Grand potential of free fermions on a three-dimensional net with coordination 2, 3, 5 and 6 at T = 1

The infinite net has sites A, B, C and D in each cell (r₁,r₂,r₃). The bonds are A–A(0,0,1), A–C, A–C(0,−1,0), A–D, A–D(0,−1,0), B–C, B–D(−1,0,0), D–D(0,0,1) and their translates, where a bare letter means cell 0. Spinless fermions hop with the one-particle matrix h, whose elements are −1 on every bond, with site energies 2 measured from the chemical potential. With Boltzmann's constant 1, bound W = 1 − T ln 2 − Ω, where Ω is the grand potential per site.

Bounds are rounded outwards (lower ones down, upper ones up), and the gaps between them come from the printed numbers.

Over h's eigenvalues ε, Ω = ⟨ε⟩/2 − T⟨ln 2cosh(ε/2T)⟩. So W is the mean of g(x) = ln cosh((1/2)√x) over the spectrum of x = h². As a sum of T ln(1 + x/ν²) over Matsubara frequencies ν, g has derivatives of alternating sign. The absolute entries of h map the site weights (2, 1, 1, 2) to (14, 5, 7, 13), at most 7 times as much, so x ≤ 49.

Summing the squares in a row of hᵏ gives the diagonal of h²ᵏ.
At A, h²: 2² + 6×1² = 10; h⁴: 10² + 6×4² + 6×2² + 10×1² = 230; h⁶: 44² + 4×25² + 2×21² + 6×12² + 10×6² + 4×5² + 4×3² + 8×2² + 14×1² = 6724.
At B, h²: 2² + 2×1² = 6; h⁴: 6² + 2×4² + 6×1² = 74; h⁶: 20² + 18² + 16² + 6×6² + 6×2² + 16×1² = 1236; h⁸: 80² + 74² + 64² + 2×38² + 2×36² + 2×34² + 6×16² + 16×8² + 4×4² + 10×3² + 16×2² + 16×1² = 26558.
At C, h²: 2² + 3×1² = 7; h⁴: 7² + 3×4² + 2² + 9×1² = 110; h⁶: 26² + 2×21² + 16² + 12² + 9×6² + 2×4² + 9×2² + 16×1² = 2366; h⁸: 110² + 2×104² + 76² + 64² + 4×43² + 2×40² + 2×36² + 3×32² + 9×16² + 16×8² + 2×6² + 4×5² + 2×4² + 6×3² + 18×2² + 18×1² = 63540.
At D, h²: 2² + 5×1² = 9; h⁴: 9² + 5×4² + 5×2² + 9×1² = 190; h⁶: 38² + 2×25² + 2×23² + 18² + 5×12² + 9×6² + 2×4² + 8×3² + 7×2² + 12×1² = 5264.

For k = 0, 1, …, the moments mₖ = ⟨xᵏ⟩ begin 1, 8, 151, 7795/2, 119289, 4025033, 287837501/2, 5338208387. The means of (49 − x)xᵏ begin 41, 241, 7003/2, 143377/2, 1820128, 106615733/2.

A Gauss, Radau or Lobatto rule replaces the spectrum by a few weighted nodes with the same moments up to order K, fixing none, one or both ends of x's range as nodes. The others are the roots of a polynomial that is orthogonal under the weight which vanishes at those ends. The rule integrates a Hermite interpolant of g, whose remainder has one sign, so rules with a node at 0 give lower bounds and the others upper bounds.
K = 1: Lobatto gives (41/49) g(0) + (8/49) g(49), so W ≥ 0.458.
   Gauss gives g(8), so W ≤ 0.779.
K = 2: Radau gives (87/151) g(0) + (64/151) g(151/8), so W ≥ 0.632.
   Radau gives 0.9508 g(241/41) + (87/1768) g(49) ≈ 0.5742 + 0.1382, so W ≤ 0.713.
K = 3: Lobatto gives 0.4982 g(0) + 0.4812 g(7003/482) + 0.02058 g(49) ≈ 0 + 0.5941 + 0.0578, so W ≥ 0.651.
   Gauss, from the roots of 58x² − 1793x + 5586, gives 0.8122 g(3.515) + 0.1878 g(27.40) ≈ 0.3143 + 0.3623, so W ≤ 0.677.
K = 4: Radau, from the roots of 33516x² − 1463158x + 11288531, gives 0.4114 g(0) + 0.499411 g(10.0108) + 0.089182 g(33.645) ≈ 0 + 0.46457 + 0.19710, so W ≥ 0.6616.
   Radau, from the roots of 341922x² − 8381468x + 20065705, gives 0.7378 g(2.689) + 0.251436 g(21.8238) + 0.01079 g(49) ≈ 0.22435 + 0.41536 + 0.03030, so W ≤ 0.6701.
K = 5: Lobatto, from the roots of x² − 37.4038x + 245.979, gives 0.3794 g(0) + 0.49275 g(8.5146) + 0.12245 g(28.889) + 0.005448 g(49) ≈ 0 + 0.40330 + 0.24477 + 0.01530, so W ≥ 0.6633.
   Gauss, from the roots of 9288366x³ − 496058064x² + 5928270382x − 8722801877, gives 0.618542 g(1.70758) + 0.324852 g(14.9763) + 0.0566060 g(36.7225) ≈ 0.123580 + 0.410112 + 0.132409, so W ≤ 0.6662.

Gaps are relative to the last row's midpoint, W ≈ 0.665, and some odd K are skipped.
K | W ≥ | W ≤ | gap/W
6 | 0.66453 | 0.66549 | 0.14%
7 | 0.66475 | 0.66510 | 0.053%
8 | 0.66489 | 0.66503 | 0.021%
10 | 0.664939 | 0.664956 | 0.0026%
12 | 0.6649453 | 0.6649476 | 0.00035%
14 | 0.66494619 | 0.66494652 | 5.0×10⁻⁵%
These rules and 14 exact moments took 0.4 s. The high-temperature series begins 1 − 151/192 + 1559/1152 − 675971/215040 ≈ −1.577, with growing terms from the second on. Over a range of T, K = 8 gives:
T | W ≥ | W ≤
4 | 0.238868 | 0.238869
2 | 0.429123 | 0.429124
1 | 0.66489 | 0.66503
1/2 | 0.8652 | 0.8700
1/4 | 0.987 | 1.013

Now reverse the hopping's sign on the A–C(0,−1,0) bonds.
At A, h²: 2² + 6×1² = 10; h⁴: 10² + 6×4² + 4×2² + 10×1² = 222; h⁶: 44² + 2×25² + 2×23² + 2×19² + 4×12² + 10×6² + 4×3² + 4×2² + 18×1² = 5972.
At B, h²: 2² + 2×1² = 6; h⁴: 6² + 2×4² + 6×1² = 74; h⁶: 20² + 18² + 16² + 6×6² + 4×2² + 16×1² = 1228.
At C, h²: 2² + 3×1² = 7; h⁴: 7² + 3×4² + 9×1² = 106; h⁶: 26² + 2×19² + 16² + 9×6² + 6×2² + 16×1² = 2018.
At D, h²: 2² + 5×1² = 9; h⁴: 9² + 5×4² + 4×2² + 9×1² = 186; h⁶: 38² + 4×23² + 18² + 4×12² + 9×6² + 8×3² + 4×2² + 12×1² = 4884.
The moments become 1, 8, 147, 7051/2, 96777, 2871033, …, first differing at m₂. With the same K for both models, it takes K = 6 to prove that this lowers Ω, by W ≥ 0.66574 against the old bound, W ≤ 0.66549.